Two-dimensional H in a trap and in an electric field of 10: bounding the electron's mean position along the axis from both sides by a moment bootstrap

An electron moves in the xz plane at distance r from a nucleus of charge 1 fixed at the origin. A harmonic trap of frequency 3 is centred on the origin. An electric field of 10 is parallel to z. E is the ground-state energy. In atomic units
  H = −∇²/2 + V, with V = −1/r + 10z + 9r²/2.
Take it as known from a trial state that E ≤ −3.74268. The trial state's other means are not bounds, however. The task is to bound the electron's mean position along the axis in the exact state, without a basis set.

The configurations are |z| ≤ r. The lowest state is unique and has no nodes, so it is a function of r and z. With Δ = ∇²,
  |∇r|² = 1, |∇z|² = 1, ∇r·∇z = z/r, Δr = 1/r, Δz = 0.
The quantity to bound is the mean of O = z. In the trial state, which comes from a large variational calculation, this mean is about −0.87 (computed).

Let ψ be the lowest state, ⟨X⟩ the mean of X with weight |ψ|², and g = ∇ ln ψ. For any function f, ⟨f(H − E)⟩ = 0, which after integrating by parts reads
  ⟨f|g|²/2 + f(V − E) − Δf/4⟩ = 0.
For any vector field Y, integrating by parts gives
  ⟨Y·g + div Y/2⟩ = 0,
where div(h∇v) = ∇h·∇v + hΔv. Here Y and ∇f must stay bounded near the charges, have no jumps, and grow at most like a power, so that no boundary term is left. The bootstrap keeps a few of these identities, forgets that they come from a wave function, and allows any probability distribution of the configuration and of g that satisfies them. The bound is the most extreme mean of any allowed distribution. An identity that this distribution already satisfies can't improve it alone. One that it violates may not either, if other distributions tie with it. To prove a bound, add the identities with multipliers, so that f and Y become sums, and κ multiplies the virial theorem, ⟨|g|²/2 − V′/2⟩ = 0, where V′ is the derivative of V with respect to a dilation, which multiplies each term by its degree in length. Completing the square in g gives
  ⟨f(V − E) − κV′/2 − Δf/4 + div Y/2 − |Y|²/(2(f + κ))⟩ ≤ 0, provided that f ≥ 0 and f + κ ≥ 0.
As f ≥ 0, this stays true with E raised to −3.74268. Call the function in these brackets U. Then if O + U ≥ C everywhere, ⟨O⟩ ≥ C, and if O − U ≤ C everywhere, ⟨O⟩ ≤ C. “Proved” means that this was verified rigorously for all configurations by Bernstein subdivision. Proved bounds are rounded outwards. Limits are for ε → 0⁺, and a vanishing probability can still add to a mean that is large there. The distributions are rounded, so they meet even the kept identities only to within about 3% of their terms.

Each round scans a list of 26 simple identities for single additions, taking each f with its matching Y. It also looks for groups, by adding all the identities up to some degree and, if they gain, dropping the least useful in turn. It sets aside additions that gain too little, are numerically doubtful, or would bring more than 6 new identities or 14 in all. Of the rest it keeps the one with the largest estimate of ln(old gap/new gap)/(n + 1), even if another has a better bound. Here n is the number of identities added, and the gap is to the trial state's mean of O. Any other additions shown are picked afterwards, and only if their bounds are worse and don't nearly tie. The tests on the distributions also come afterwards, and play no part in the choice.

First the lower bound. Start with (1) and (2):
  (1) f = 1: ⟨|g|²⟩/2 − ⟨1/r⟩ + 10⟨z⟩ + 9⟨r²⟩/2 − E = 0.
  (2) Y = ∇r: ⟨∇r·g⟩ + ⟨1/r⟩/2 = 0.
With f = 0.1 and Y = 0.2∇r, ⟨O⟩ ≥ −2.05 is proved.
The allowed distribution with the smallest ⟨O⟩ is about this one (computed), which no wave function has:
  probability 1 at r = 2.03, z = −2.03 (along −z), with g = −2∇r
  probability 3.5ε at r = ε, z = ε (at the origin, along +z), with g = −2∇r

Round 1. Some of the candidate identities, tested on this distribution with E = −3.74268:
  (3) The virial theorem, from ⟨[H, G]⟩ = 0 for the generator G of dilations: ⟨|g|²⟩/2 − ⟨1/r⟩/2 − 5⟨z⟩ − 9⟨r²⟩/2 = 0.
    Here the left side is 2.0 − 2.0 + 10.2 − 18.5 ≈ −8.3.
  (4) Y = ∇z: ⟨∇z·g⟩ = 0.
    Here the left side is 2.00.
  (5) f = r: ⟨r|g|²⟩/2 − ⟨1/r⟩/4 − 1 + 10⟨rz⟩ + 9⟨r³⟩/2 − E⟨r⟩ = 0.
    Here the left side is 4.1 − 1.0 − 1.0 − 41.2 + 37.6 + 7.6 ≈ 6.1.
  (6) Y = r∇r: ⟨r∇r·g⟩ + 1 = 0.
    Here the left side is −4.06 + 1.00 ≈ −3.06.
  (7) Y = z∇r: ⟨z∇r·g⟩ + ⟨z/r⟩ = 0.
    Here the left side is 4.06 − 1.00 ≈ 3.06.
  (8) Y = z∇z: ⟨z∇z·g⟩ + 1/2 = 0.
    Here the left side is −4.06 + 0.50 ≈ −3.56.
Adding identities to those kept so far would give (computed):
  (3): ⟨O⟩ ≥ −1.69
  (3) and (4): ⟨O⟩ ≥ −1.39
  (4): ⟨O⟩ ≥ −1.69
  (5) and (6): ⟨O⟩ ≥ −1.84
  (7): ⟨O⟩ ≥ −1.89
  (8): ⟨O⟩ ≥ −1.83
Keep (3) and (4). With f = 0.103, Y = 0.12∇r + 0.1∇z and κ = −0.09, ⟨O⟩ ≥ −1.4 is proved.

Round 2. Some of the candidate identities:
  (9) Y = r∇z: ⟨r∇z·g⟩ + ⟨z/r⟩/2 = 0.
  (10) f = r²: ⟨r²|g|²⟩/2 − 1 − ⟨r⟩ + 10⟨r²z⟩ + 9⟨r⁴⟩/2 − E⟨r²⟩ = 0.
  (11) Y = r²∇r: ⟨r²∇r·g⟩ + 3⟨r⟩/2 = 0.
Adding identities to those kept so far would give (computed):
  (5) and (6): ⟨O⟩ ≥ −1.37
  (5), (9), (10) and (11): ⟨O⟩ ≥ −0.94
  (6): ⟨O⟩ ≥ −1.37
  (8): no gain (meaning under about 1% of what is left to gain)
Keep (5), (9), (10) and (11). Leaving one of them out would give, for example (computed):
  (5), (9) and (10) alone: ⟨O⟩ ≥ −1.28
  (5), (9) and (11) alone: ⟨O⟩ ≥ −1.01
With f = 0.1711 + 0.58r + 0.06r², Y = (0.664 + 2.3r²)∇r + (0.273 + 2.54r)∇z and κ = −0.007, ⟨O⟩ ≥ −0.948 is proved.

Round 3. Some of the candidate identities:
  (12) f = z: ⟨z|g|²⟩/2 − ⟨z/r⟩ + 10⟨z²⟩ + 9⟨r²z⟩/2 − E⟨z⟩ = 0.
  (13) f = rz: ⟨rz|g|²⟩/2 − 3⟨z/r⟩/4 − ⟨z⟩ + 10⟨rz²⟩ + 9⟨r³z⟩/2 − E⟨rz⟩ = 0.
  (14) Y = rz∇r: ⟨rz∇r·g⟩ + 3⟨z⟩/2 = 0.
Adding identities to those kept so far would give (computed):
  (7): no gain
  (13) and (14): ⟨O⟩ ≥ −0.942
  (14): no gain
  (8), (12) and (14): ⟨O⟩ ≥ −0.900
Keep (8), (12) and (14). Leaving one of them out would give, for example (computed):
  (8) and (12) alone: no gain
  (12) and (14) alone: ⟨O⟩ ≥ −0.938
With f = 0.1464 + 0.277r − 0.43z + 0.04r², Y = (0.524 + 1.22r² − 1.3rz)∇r + (0.198 + 1.28r − 1.44z)∇z and κ = 0.024, ⟨O⟩ ≥ −0.901 is proved.

Round 4. Some of the candidate identities:
  (15) Y = r³∇r: ⟨r³∇r·g⟩ + 2⟨r²⟩ = 0.
  (16) Y = r²∇z: ⟨r²∇z·g⟩ + ⟨z⟩ = 0.
  (17) f = z²: ⟨z²|g|²⟩/2 − 1/2 − ⟨z²/r⟩ + 10⟨z³⟩ + 9⟨r²z²⟩/2 − E⟨z²⟩ = 0.
  (18) Y = z²∇r: ⟨z²∇r·g⟩ + 3⟨z²/r⟩/2 = 0.
Adding identities to those kept so far would give (computed):
  (6), (15) and (16): ⟨O⟩ ≥ −0.8794
  (17) and (18): ⟨O⟩ ≥ −0.8983
  (18): no gain
Keep (6), (15) and (16). Leaving one of them out would give, for example (computed):
  (6) and (15) alone: ⟨O⟩ ≥ −0.8979
  (6) and (16) alone: no gain
With f = 0.0033 + 0.114r − 0.196z + 0.513r², Y = (0.224 + 0.44r + 0.5r² − 0.6rz + 1.5r³)∇r + (0.256 + 0.422r − 0.64z + 1.7r²)∇z and κ = 0.1578, ⟨O⟩ ≥ −0.8798 is proved.

Now the upper bound. Start with (1) and (2).
With f = 0.1 and Y = 0.22∇r, ⟨O⟩ ≤ −0.19 is proved.
The allowed distribution with the largest ⟨O⟩ is about this one (computed), which no wave function has:
  probability 0.891 at r = 0.226, z = −0.226 (along −z), with g = −2.2∇r
  probability 0.062 at r = 0.227, z = −0.043 (at 101° to +z), with g = −2.2∇r
  probability 0.047 at r = 0.23, z = 0.07 (at 72° to +z), with g = −2.2∇r

Round 1. Some of the candidate identities, tested on this distribution with E = −3.74268:
  (4) as above.
    Here the left side is 1.95.
  (12) as above.
    Here the left side is −0.486 + 0.888 + 0.459 − 0.046 − 0.751 ≈ 0.064.
  (7) as above.
    Here the left side is 0.442 − 0.888 ≈ −0.446.
  (5) as above.
    Here the left side is 0.55 − 1.10 − 1.00 − 0.45 + 0.05 + 0.85 ≈ −1.10.
  (6) as above.
    Here the left side is −0.50 + 1.00 ≈ 0.50.
  (3) as above.
    Here the left side is 2.42 − 2.21 + 1.00 − 0.23 ≈ 0.98.
  (8) as above.
    Here the left side is −0.446 + 0.500 ≈ 0.054.
Adding identities to those kept so far would give (computed):
  (3), (4), (5), (6), (7) and (12): ⟨O⟩ ≤ −0.48
  (8): no gain
  (3): ⟨O⟩ ≤ −0.30
Keep (3), (4), (5), (6), (7) and (12). Leaving one of them out would give, for example (computed):
  (3), (4), (5), (7) and (12) alone: ⟨O⟩ ≤ −0.33
  (4), (5), (6), (7) and (12) alone: ⟨O⟩ ≤ −0.40
With f = 0.22 + 0.2r + 0.2z, Y = (0.7 + 0.9r + z)∇r + 0.4∇z and κ = 0.15, ⟨O⟩ ≤ −0.46 is proved.

Round 2. Adding identities to those kept so far would give (computed):
  (9): no gain
  (18): ⟨O⟩ ≤ −0.51
  (10) and (11): ⟨O⟩ ≤ −0.60
  (14): ⟨O⟩ ≤ −0.51
Keep (10) and (11). Leaving one of them out would give, for example (computed):
  (10) alone: ⟨O⟩ ≤ −0.49
  (11) alone: ⟨O⟩ ≤ −0.53
With f = 0.53 − 0.1r + 0.27z + 0.2r², Y = (1.21 + 0.7r + 1.4z + 0.7r²)∇r + 0.9∇z and κ = 0.2, ⟨O⟩ ≤ −0.59 is proved.

Round 3. Adding identities to those kept so far would give (computed):
  (17) and (18): ⟨O⟩ ≤ −0.620
  (14): no gain
  (8): no gain
  (9): ⟨O⟩ ≤ −0.671
Keep (9). With f = 0.648 + 0.24r + 0.12z + 0.2r², Y = (1.63 + 0.5r + 0.723z + 2.2r²)∇r + (0.835 + 2r)∇z and κ = 0.2, ⟨O⟩ ≤ −0.66 is proved.
One more round was tried, but did not end in a better proved bound.

Together, −0.8798 ≤ ⟨O⟩ ≤ −0.66.